Temple's inequality for a Coulomb-plus-linear potential in three dimensions

(a) A particle in three dimensions has H = −∇² + V with V = r − 4/r (ħ²/2m = 1). E₀ is its lowest energy. Enclose E₀ from the mean and variance of H in simple states, with a proved bound on the next level.
(b) E₀ is its lowest energy with angular momentum ℓ = 2. The rest is as in (a).
(c) E₀ is its lowest energy with angular momentum ℓ = 3. The rest is as in (a).

Bounds are rounded outwards (lower ones down, upper ones up), ρ is rounded down, and energy variances are rounded up. Gaps and percentages come from the rounded numbers as printed.

(a) The ground state has no node, so work among radial states. Here ∇²ψ = ψ″ + 2ψ′/r, with weight r².

Let E₁ be the next level in this sector. The Coulomb potential V₀ = −6/r has levels eₙ = −9/(n + 1)². Since
  r(V − V₀ − 14/5) = r² − 14r/5 + 2 = (r − 7/5)² + 1/25 ≥ 0
min–max gives E₁ ≥ −9/4 + 14/5 = 11/20.

If E₁ ≥ ρ, then (H − E₀)(H − ρ) ≥ 0, so a state of mean energy η < ρ and variance σ² gives Temple's bounds η − σ²/(ρ − η) ≤ E₀ ≤ η. Take ρ = 11/20.

For ψ = φ = e^(−21r/10), (H + 441/100)ψ = (r + 1/(5r))φ. Averaging over the normalized φ², ⟨rⁿ⁺¹⟩/⟨rⁿ⟩ = 5(n + 3)/21, so ⟨1/r²⟩ = 441/50, ⟨1/r⟩ = 21/10, ⟨r⟩ = 5/7 and ⟨r²⟩ = 100/147. Then
  (ψ, (H + 441/100)ψ) = ⟨r + 1/(5r)⟩ = 5/7 + 21/50 = 397/350
  ‖(H + 441/100)ψ‖² = ⟨r² + 2/5 + 1/(25r²)⟩ = 100/147 + 2/5 + 441/1250 = 263327/183750
so η = −441/100 + 397/350 = −2293/700 and σ² = 263327/183750 − (397/350)² < 0.147. Thus E₀ ≥ −2293/700 − 0.147/(11/20 + 2293/700) > −3.315.

So −3.315 ≤ E₀ ≤ −3.275, a gap of 0.86% of the kinetic energy (4.65). Numerically (uncertified) E₀ ≈ −3.2876. On the same scale the lower bound misses it by 0.59%, and the upper by 0.27%. Weinstein's η − σ, which is first order in σ, gives only E₀ ≥ −3.660 for this state.

(b) Writing ψ = r²Yf(r), with Y a spherical harmonic, makes f a radial function in 7 dimensions, with ∇²f = f″ + 6f′/r and weight r⁶.

The Coulomb potential V₀ = −12/r has levels eₙ = −36/(n + 3)². Since
  r(V − V₀ − 45/8) = r² − 45r/8 + 8 = (r − 45/16)² + 23/256 ≥ 0
min–max gives E₁ ≥ −9/4 + 45/8 = 27/8.

Take ρ = 27/8.

For f = φ = e^(−3r/2), (H + 9/4)f = (r + 5/r)φ. Averaging over the normalized φ², ⟨rⁿ⁺¹⟩/⟨rⁿ⟩ = (n + 7)/3, so ⟨1/r²⟩ = 3/10, ⟨1/r⟩ = 1/2, ⟨r⟩ = 7/3 and ⟨r²⟩ = 56/9. Then
  (f, (H + 9/4)f) = ⟨r + 5/r⟩ = 7/3 + 5/2 = 29/6
  ‖(H + 9/4)f‖² = ⟨r² + 10 + 25/r²⟩ = 56/9 + 10 + 15/2 = 427/18
so η = −9/4 + 29/6 = 31/12 and σ² = 427/18 − (29/6)² = 13/36. Thus E₀ ≥ 31/12 − (13/36)/(27/8 − 31/12) = 485/228 > 2.127.

So 2.127 ≤ E₀ ≤ 2.584, a gap of 22% of the kinetic energy (2.12). Numerically (uncertified) E₀ ≈ 2.5221. On the same scale the lower bound misses it by 19%, and the upper by 2.9%. Weinstein's η − σ, which is first order in σ, gives only E₀ ≥ 1.982 for this state.

(c) Writing ψ = r³Yf(r), with Y a spherical harmonic, makes f a radial function in 9 dimensions, with ∇²f = f″ + 8f′/r and weight r⁸.

The Coulomb potential V₀ = −16/r has levels eₙ = −64/(n + 4)². Since
  r(V − V₀ − 83/12) = r² − 83r/12 + 12 = (r − 83/24)² + 23/576 ≥ 0
min–max gives E₁ ≥ −64/25 + 83/12 = 1307/300.

Take ρ = 87/20.

For f = φ = r^(3/2) e^(−2r), (H + 4)f = (r + 18/r − 51/(4r²))φ. Averaging over the normalized φ², ⟨rⁿ⁺¹⟩/⟨rⁿ⟩ = (n + 12)/4, so ⟨1/r⁴⟩ = 16/495, ⟨1/r³⟩ = 32/495, ⟨1/r²⟩ = 8/55, ⟨1/r⟩ = 4/11, ⟨r⟩ = 3 and ⟨r²⟩ = 39/4. Then
  (f, (H + 4)f) = ⟨r + 18/r − 51/(4r²)⟩ = 3 + 72/11 − 102/55 = 423/55
  ‖(H + 4)f‖² = ⟨r² + 36 − 51/(2r) + 324/r² − 459/r³ + 2601/(16r⁴)⟩ = 39/4 + 36 − 102/11 + 2592/55 − 1632/55 + 289/55 = 13021/220
so η = −4 + 423/55 = 203/55 and σ² = 13021/220 − (423/55)² = 439/12100. Thus E₀ ≥ 203/55 − (439/12100)/(87/20 − 203/55) = 2636/725 > 3.635.

So 3.635 ≤ E₀ ≤ 3.691, a gap of 2.5% of the kinetic energy (2.21). Numerically (uncertified) E₀ ≈ 3.6823. On the same scale the lower bound misses it by 2.1%, and the upper by 0.39%. Weinstein's η − σ, which is first order in σ, gives only E₀ ≥ 3.500 for this state.